A lower bound worked in full for 1,1-disilylethylene (C₂H₈Si₂) with C1–C2 at 2.3 Å, (4e, 4o)

The model geometry is C2v, with these bond lengths in Å: C1–C2 1.33; Si1–C2, Si2–C2 1.89; C1–H1, C1–H2 1.08; Si1–H3, Si2–H6 1.47; Si1–H4, Si1–H5, Si2–H7, Si2–H8 1.47. Angles: Si2–C2–Si1 118°, H3–Si1–C2 110°, H4–Si1–C2 109°, H1–C1–C2 123°. Dihedrals: H4–Si1–C2–Si2 60°, Si2–C2–Si1–H3 180°, C1–C2–Si1–H3 0°, H1–C1–C2–Si1 180°, H2–C1–C2–Si1 0°. From there C1–C2 is set to 2.3 Å, the pieces moving rigidly. H is the Coulomb Hamiltonian of 4 electrons in the 4 natural orbitals of a ¹A₁ CASSCF/6-31G solution, with 22 inner orbitals (10 a₁, 2 a₂, 2 b₁, 8 b₂) kept full.

Orbitals (C2v labels; main atomic weights):
1 (a₁): σ(C1–C2); C2 2p 39%, C1 2p 38%
2 (b₁): π(C1–C2); C1 2p 48%, C2 2p 47%
3 (b₁): π*(C1–C2); C1 2p 51%, C2 2p 45%
4 (a₁): σ*(C1–C2); C2 2p 37%, C1 2p 34%

With E_pq = Σ_σ a†_pσ a_qσ, and leaving out the constant energy of the nuclei and inner orbitals, H = Σ h_pq E_pq + ½ Σ (pq|rs)(E_pq E_rs − δ_qr E_ps). The integrals below, rounded to whole millihartrees (mEh), define this finite model, whose lower bounds say nothing about the continuum. Those not related to them by permutation symmetry are zero.
h₁₁ = −1614, h₂₂ = −1340, h₃₃ = −1302, h₄₄ = −1394, h₁₄ = 27, h₂₃ = −12
(11|11) = 474, (22|22) = 368, (33|33) = 393, (44|44) = 486, (11|22) = 373, (11|33) = 376, (11|44) = 469, (22|33) = 378, (22|44) = 384, (33|44) = 394
(12|12) = 28, (13|13) = 17, (14|14) = 162, (23|23) = 168, (24|24) = 23, (34|34) = 28
(11|14) = −14, (11|23) = 10, (12|13) = 3, (12|24) = −2, (12|34) = −26, (13|24) = −20, (13|34) = −3, (14|22) = −5, (14|23) = −133, (14|33) = −13, (14|44) = −11, (22|23) = 4, (23|33) = 15, (23|44) = 8, (24|34) = 2

Enclose its lowest singlet energy E by a trial state and a certificate short enough to check.

Energy bounds are rounded outwards (lower ones down, upper ones up), and floors on eigenvalues and the certificate's constant are rounded down. Gaps come from the printed energies.

The determinant Φ with occupations |2200⟩ has E₀ = 2h₁₁ + 2h₂₂ + (11|11) + (22|22) + 4(11|22) − 2(12|12) = −3630. These orthogonal functions have its spin:
E₃₂²Φ/2, with coupling to Φ (23|23) = 168, lies −2h₂₂ + 2h₃₃ − (22|22) + (33|33) − 4(11|22) + 4(11|33) + 2(12|12) − 2(13|13) = 135 above it
E₄₁²Φ/2, with coupling to Φ (14|14) = 162, lies −2h₁₁ + 2h₄₄ − (11|11) + (44|44) − 4(11|22) + 4(22|44) + 2(12|12) − 2(24|24) = 506 above it
E₃₁²E₄₂²Φ/4, with coupling to Φ 0
E₃₂E₄₁Φ, with squared norm 4 and coupling to Φ −2(13|24) + 4(14|23) = −492
On Φ and these, H − E₀ has the lower triangle [0; 168, 135; 162, 0, 506; 0, 162, 168, 637; −492, −480, −480, −492, 2544]. The coefficients 1, −0.57, −0.25, 0.2, 0.06 give E ≤ −3630 − 239.7471/1.4418 ≤ −3796.28. Full CI, which is numerically exact, gives E ≤ −3813.187, so the correlation energy E₀ − E is 183.187 mEh.

On 4 electrons, H is a sum over pairs of K = (h + h′)/3 + v, where h and h′ act on the pair's two electrons and v is their repulsion. A singlet has on average 3 singlet and 3 triplet pairs. Each costs at least K's lowest eigenvalue for its spin (the D condition). The normalized pair 11 has 2×(−1614)/3 + 474 = −602.0, and 12 has (−1614 − 1340)/3 + 373 ± 28. Here are K's blocks, as rounded lower triangles, each with a floor on its eigenvalues that was proved by exact elimination.
Singlet 11, 14, 22, 23, 33, 44: [−602.0; −7.1, −371.7; 28.0, −2.8, −525.3; 4.2, −46.0, 0, −334.7; 17.0, −4.2, 168.0, 15.6, −475.0; 162.0, −2.8, 23.0, 2.8, 28.0, −443.3] ≥ −705.7
Singlet 12, 13, 24, 34: [−583.7; 9.0, −579.0; 2.0, −159.0, −504.3; −153.0, −7.0, 6.0, −476.7] ≥ −707.4
Triplet 12, 13, 24, 34: [−639.7; 3.0, −613.0; −6.0, 107.0, −550.3; 113.0, 1.0, 2.0, −532.7] ≥ −712.8
Triplet 14, 23: [−695.7; −6.0, −670.7] ≥ −697.1
So E ≥ −3×707.4 − 3×712.8 = −4260.6, a gap of 244% of the correlation energy.

Holes give the Q condition. The full shell has the Fock elements F₁₁ = −1614 + 474 + 2×373 − 28 + 2×376 − 17 + 2×469 − 162 = 1089, F₂₂ = −1340 + 368 + 2×373 − 28 + 2×378 − 168 + 2×384 − 23 = 1079, F₃₃ = −1302 + 393 + 2×376 − 17 + 2×378 − 168 + 2×394 − 28 = 1174, F₄₄ = −1394 + 486 + 2×469 − 162 + 2×384 − 23 + 2×394 − 28 = 1373, F₁₄ = −29 and F₂₃ = 38, and the energy tr(h + F) = −935. Its 4 holes have −F for h and the same repulsion, and form 3 singlet and 3 triplet pairs.
Singlet 11, 14, 22, 23, 33, 44: [−252.0; −6.1, −189.7; 28.0, −2.8, −351.3; 4.2, −46.0, −12.3, −205.0; 17.0, −4.2, 168.0, 3.3, −389.7; 162.0, −1.9, 23.0, 2.8, 28.0, −429.3] ≥ −543.5
Singlet 12, 13, 24, 34: [−321.7; 0.3, −361.3; 2.7, −159.0, −410.3; −153.0, −6.3, −2.7, −427.0] ≥ −548.0
Triplet 12, 13, 24, 34: [−377.7; −5.7, −395.3; −6.7, 107.0, −456.3; 113.0, 0.3, −6.7, −483.0] ≥ −555.8
Triplet 14, 23: [−513.7; −6.0, −541.0] ≥ −542.3
So E ≥ −935 − 3×548.0 − 3×555.8 = −4246.4, a gap of 236%.

Subtracting squares first does better. Let γ_pq = ⟨E_pq⟩ and Γ_pq,rs = Σ_στ ⟨a†_pσ a†_qτ a_sτ a_rσ⟩ = Γ_qp,sr = Γ_rs,pq in a real state, so that ⟨H⟩ = Σ h_pq γ_pq + ½ Σ (pr|qs) Γ_pq,rs. ‖B‖² is ⟨B†B⟩ summed over any spin components, P†_pq = a†_p↑a†_q↓ + a†_q↑a†_p↓ (one term if p = q), and σ_pq = a†_p σ a_q with Pauli's matrices.
s₁ = ‖E₁₄ − 0.79E₂₃ − 0.62E₃₂ + 0.39E₄₁‖² = 0.1521γ₁₁ + 0.3844γ₂₂ + 0.6241γ₃₃ + γ₄₄ + 1.1521Γ₁₄,₄₁ + 1.0085Γ₂₃,₃₂ + 0.78Γ₁₁,₄₄ − 1.8562Γ₁₂,₄₃ − 2.0636Γ₁₃,₄₂ + 0.9796Γ₂₂,₃₃
s₂ = ‖E₁₂ − 0.52E₄₃ − 0.19E₄₂‖² = 1.0361γ₂₂ + 0.2704γ₃₃ + 0.1976γ₂₃ + Γ₁₂,₂₁ + 0.0361Γ₂₄,₄₂ + 0.2704Γ₃₄,₄₃ − 0.38Γ₁₂,₂₄ − 1.04Γ₁₃,₂₄ + 0.1976Γ₂₄,₄₃
s₃ = ‖σ₁₁ + 0.56σ₂₂‖² = 3γ₁₁ + 0.9408γ₂₂ − 3Γ₁₁,₁₁ − 1.12Γ₁₂,₁₂ − 2.24Γ₁₂,₂₁ − 0.9408Γ₂₂,₂₂
s₄ = ‖P†₁₁ + 0.32P†₄₄ + 0.19P†₂₂ + 0.09P†₃₃‖² = 1.1466 − γ₁₁ − 0.0361γ₂₂ − 0.0081γ₃₃ − 0.1024γ₄₄ + 0.5Γ₁₁,₁₁ + 0.01805Γ₂₂,₂₂ + 0.00405Γ₃₃,₃₃ + 0.0512Γ₄₄,₄₄ + 0.19Γ₁₁,₂₂ + 0.09Γ₁₁,₃₃ + 0.32Γ₁₁,₄₄ + 0.0171Γ₂₂,₃₃ + 0.0608Γ₂₂,₄₄ + 0.0288Γ₃₃,₄₄
s₅ = ‖E₂₂ − 0.97E₁₁ + 0.85E₃₃ − 0.77E₄₄‖² = 0.9409γ₁₁ + γ₂₂ + 0.7225γ₃₃ + 0.5929γ₄₄ + 0.9409Γ₁₁,₁₁ − 1.94Γ₁₂,₁₂ − 1.649Γ₁₃,₁₃ + 1.4938Γ₁₄,₁₄ + Γ₂₂,₂₂ + 1.7Γ₂₃,₂₃ − 1.54Γ₂₄,₂₄ + 0.7225Γ₃₃,₃₃ − 1.309Γ₃₄,₃₄ + 0.5929Γ₄₄,₄₄
s₆ = ‖P†₁₂ − 0.39P†₃₄ + 0.1P†₂₄ + 0.08P†₁₃‖² = 2.337 − 1.0064γ₁₁ − 1.01γ₂₂ − 0.1585γ₃₃ − 0.1621γ₄₄ − 0.1376γ₁₄ − 0.082γ₂₃ + Γ₁₂,₁₂ + Γ₁₂,₂₁ + 0.0064Γ₁₃,₁₃ + 0.0064Γ₁₃,₃₁ + 0.01Γ₂₄,₂₄ + 0.01Γ₂₄,₄₂ + 0.1521Γ₃₄,₃₄ + 0.1521Γ₃₄,₄₃ + 0.16Γ₁₂,₁₃ + 0.2Γ₁₂,₂₄ + 0.16Γ₁₂,₃₁ − 0.78Γ₁₂,₃₄ + 0.2Γ₁₂,₄₂ − 0.78Γ₁₂,₄₃ + 0.016Γ₁₃,₂₄ − 0.0624Γ₁₃,₃₄ + 0.016Γ₁₃,₄₂ − 0.0624Γ₁₃,₄₃ − 0.078Γ₂₄,₃₄ − 0.078Γ₂₄,₄₃
s₇ = ‖P†₂₂ + 0.53P†₃₃ − 0.23P†₁₁ − 0.04P†₄₄‖² = 1.3354 − 0.0529γ₁₁ − γ₂₂ − 0.2809γ₃₃ − 0.0016γ₄₄ + 0.02645Γ₁₁,₁₁ + 0.5Γ₂₂,₂₂ + 0.14045Γ₃₃,₃₃ + 0.0008Γ₄₄,₄₄ − 0.23Γ₁₁,₂₂ − 0.1219Γ₁₁,₃₃ + 0.0092Γ₁₁,₄₄ + 0.53Γ₂₂,₃₃ − 0.04Γ₂₂,₄₄ − 0.0212Γ₃₃,₄₄
s₈ = ‖P†₂₃ − 0.55P†₂₂‖² = 2.3025 − 1.3025γ₂₂ − γ₃₃ + 1.1γ₂₃ + 0.15125Γ₂₂,₂₂ + Γ₂₃,₂₃ + Γ₂₃,₃₂ − 1.1Γ₂₂,₂₃
s₉ = ‖P†₁₃ − 0.33P†₂₄ − 0.06P†₁₂ − 0.04P†₃₄‖² = 2.2282 − 1.0036γ₁₁ − 0.1125γ₂₂ − 1.0016γ₃₃ − 0.1105γ₄₄ + 0.0404γ₁₄ + 0.0936γ₂₃ + 0.0036Γ₁₂,₁₂ + 0.0036Γ₁₂,₂₁ + Γ₁₃,₁₃ + Γ₁₃,₃₁ + 0.1089Γ₂₄,₂₄ + 0.1089Γ₂₄,₄₂ + 0.0016Γ₃₄,₃₄ + 0.0016Γ₃₄,₄₃ − 0.12Γ₁₂,₁₃ + 0.0396Γ₁₂,₂₄ − 0.12Γ₁₂,₃₁ + 0.0048Γ₁₂,₃₄ + 0.0396Γ₁₂,₄₂ + 0.0048Γ₁₂,₄₃ − 0.66Γ₁₃,₂₄ − 0.08Γ₁₃,₃₄ − 0.66Γ₁₃,₄₂ − 0.08Γ₁₃,₄₃ + 0.0264Γ₂₄,₃₄ + 0.0264Γ₂₄,₄₃

In ⟨H⟩ − 122.6s₁ − 35.6s₂ − 25.2s₃ − 186s₄ − 6s₅ − 41s₆ − 50s₇ − 12.8s₈ − 9s₉, these coefficients change:
constant: −1.1466×186 − 2.337×41 − 1.3354×50 − 2.3025×12.8 − 2.2282×9 ≥ −425.39
γ₁₁: −1614 − 0.1521×122.6 − 3×25.2 + 186 − 0.9409×6 + 1.0064×41 + 0.0529×50 + 1.0036×9 ≈ −1474.95
γ₂₂: −1340 − 0.3844×122.6 − 1.0361×35.6 − 0.9408×25.2 + 0.0361×186 − 6 + 1.01×41 + 50 + 1.3025×12.8 + 0.1125×9 ≈ −1337.91
γ₃₃: −1302 − 0.6241×122.6 − 0.2704×35.6 + 0.0081×186 − 0.7225×6 + 0.1585×41 + 0.2809×50 + 12.8 + 1.0016×9 ≈ −1348.61
γ₄₄: −1394 − 122.6 + 0.1024×186 − 0.5929×6 + 0.1621×41 + 0.0016×50 + 0.1105×9 ≈ −1493.39
γ₁₄: 54 + 0.1376×41 − 0.0404×9 ≈ 59.28
γ₂₃: −24 − 0.1976×35.6 + 0.082×41 − 1.1×12.8 − 0.0936×9 ≈ −42.59
Γ₁₁,₁₁: 237 + 3×25.2 − 0.5×186 − 0.9409×6 − 0.02645×50 ≈ 212.63
Γ₁₂,₁₂: 373 + 1.12×25.2 + 1.94×6 − 41 − 0.0036×9 ≈ 371.83
Γ₁₂,₂₁: 28 − 35.6 + 2.24×25.2 − 41 − 0.0036×9 ≈ 7.82
Γ₁₃,₁₃: 376 + 1.649×6 − 0.0064×41 − 9 ≈ 376.63
Γ₁₃,₃₁: 17 − 0.0064×41 − 9 ≈ 7.74
Γ₁₄,₁₄: 469 − 1.4938×6 ≈ 460.04
Γ₁₄,₄₁: 162 − 1.1521×122.6 ≈ 20.75
Γ₂₂,₂₂: 184 + 0.9408×25.2 − 0.01805×186 − 6 − 0.5×50 − 0.15125×12.8 ≈ 171.41
Γ₂₃,₂₃: 378 − 1.7×6 − 12.8 = 355
Γ₂₃,₃₂: 168 − 1.0085×122.6 − 12.8 ≈ 31.56
Γ₂₄,₂₄: 384 + 1.54×6 − 0.01×41 − 0.1089×9 ≈ 391.85
Γ₂₄,₄₂: 23 − 0.0361×35.6 − 0.01×41 − 0.1089×9 ≈ 20.32
Γ₃₃,₃₃: 196.5 − 0.00405×186 − 0.7225×6 − 0.14045×50 ≈ 184.39
Γ₃₄,₃₄: 394 + 1.309×6 − 0.1521×41 − 0.0016×9 ≈ 395.6
Γ₃₄,₄₃: 28 − 0.2704×35.6 − 0.1521×41 − 0.0016×9 ≈ 12.12
Γ₄₄,₄₄: 243 − 0.0512×186 − 0.5929×6 − 0.0008×50 ≈ 229.88
Γ₁₁,₂₂: 28 − 0.19×186 + 0.23×50 = 4.16
Γ₁₁,₃₃: 17 − 0.09×186 + 0.1219×50 ≈ 6.36
Γ₁₁,₄₄: 162 − 0.78×122.6 − 0.32×186 − 0.0092×50 ≈ 6.39
Γ₁₂,₁₃: 20 − 0.16×41 + 0.12×9 = 14.52
Γ₁₂,₂₄: −4 + 0.38×35.6 − 0.2×41 − 0.0396×9 ≈ 0.97
Γ₁₂,₃₁: 6 − 0.16×41 + 0.12×9 = 0.52
Γ₁₂,₃₄: −40 + 0.78×41 − 0.0048×9 ≈ −8.06
Γ₁₂,₄₂: −10 − 0.2×41 − 0.0396×9 ≈ −18.56
Γ₁₂,₄₃: −266 + 1.8562×122.6 + 0.78×41 − 0.0048×9 ≈ −6.49
Γ₁₃,₂₄: −52 + 1.04×35.6 − 0.016×41 + 0.66×9 ≈ −9.69
Γ₁₃,₃₄: −6 + 0.0624×41 + 0.08×9 ≈ −2.72
Γ₁₃,₄₂: −266 + 2.0636×122.6 − 0.016×41 + 0.66×9 ≈ −7.72
Γ₁₃,₄₃: −26 + 0.0624×41 + 0.08×9 ≈ −22.72
Γ₂₂,₂₃: 8 + 1.1×12.8 = 22.08
Γ₂₂,₃₃: 168 − 0.9796×122.6 − 0.0171×186 − 0.53×50 ≈ 18.22
Γ₂₂,₄₄: 23 − 0.0608×186 + 0.04×50 ≈ 13.69
Γ₂₄,₃₄: 16 + 0.078×41 − 0.0264×9 ≈ 18.96
Γ₂₄,₄₃: 4 − 0.1976×35.6 + 0.078×41 − 0.0264×9 ≈ −0.07
Γ₃₃,₄₄: 28 − 0.0288×186 + 0.0212×50 ≈ 23.7
Sharing each, unrounded, among its equal moments gives new integrals, and a new K.
Singlet 11, 14, 22, 23, 33, 44: [−558.04; −5.83, −508.66; 4.16, −2.83, −549.11; 4.24, −46.00, 5.57, −508.95; 6.36, −4.24, 18.22, 11.17, −530.30; 6.39, −1.58, 13.69, 2.83, 23.70, −535.83] ≥ −560.66
Singlet 12, 13, 24, 34: [−557.97; 0.42, −556.82; 1.09, −8.71, −531.59; −7.28, −2.84, 2.34, −539.61] ≥ −560.63
Triplet 12, 13, 24, 34: [−573.61; −0.10, −572.29; −0.12, −0.99, −572.24; −0.79, 0.12, 2.42, −563.85] ≥ −573.69
Triplet 14, 23: [−550.16; −6.00, −572.07] ≥ −573.61
So E ≥ −425.39 − 3×560.66 − 3×573.69 = −3828.44, a gap of 8.3%, and with the short trial state −3828.44 ≤ E ≤ −3796.28.

What each square buys, with the weights optimized afresh each time:
square | E ≥ with those up to it | E ≥ with all but it
s₁ | −3942.0 | −4228
s₂ | −3908.2 | −3874.2
s₃ | −3902.9 | −3880.4
s₄ | −3862.1 | −3879.6
s₅ | −3852.6 | −3844.0
s₆ | −3846.3 | −3851.1
s₇ | −3838.5 | −3841.6
s₈ | −3831.9 | −3835.1
s₉ | −3827.9 | −3831.9

A semidefinite program over all squares of aa, a†a† and a†a (DQG) certifies −3817.45 (a gap of 2.3%, in 0.04 s). Adding T1 and T2′, the sums of two squares of cubic operators whose three-electron terms cancel, gives −3813.712 (a gap of 0.29%, in 0.09 s).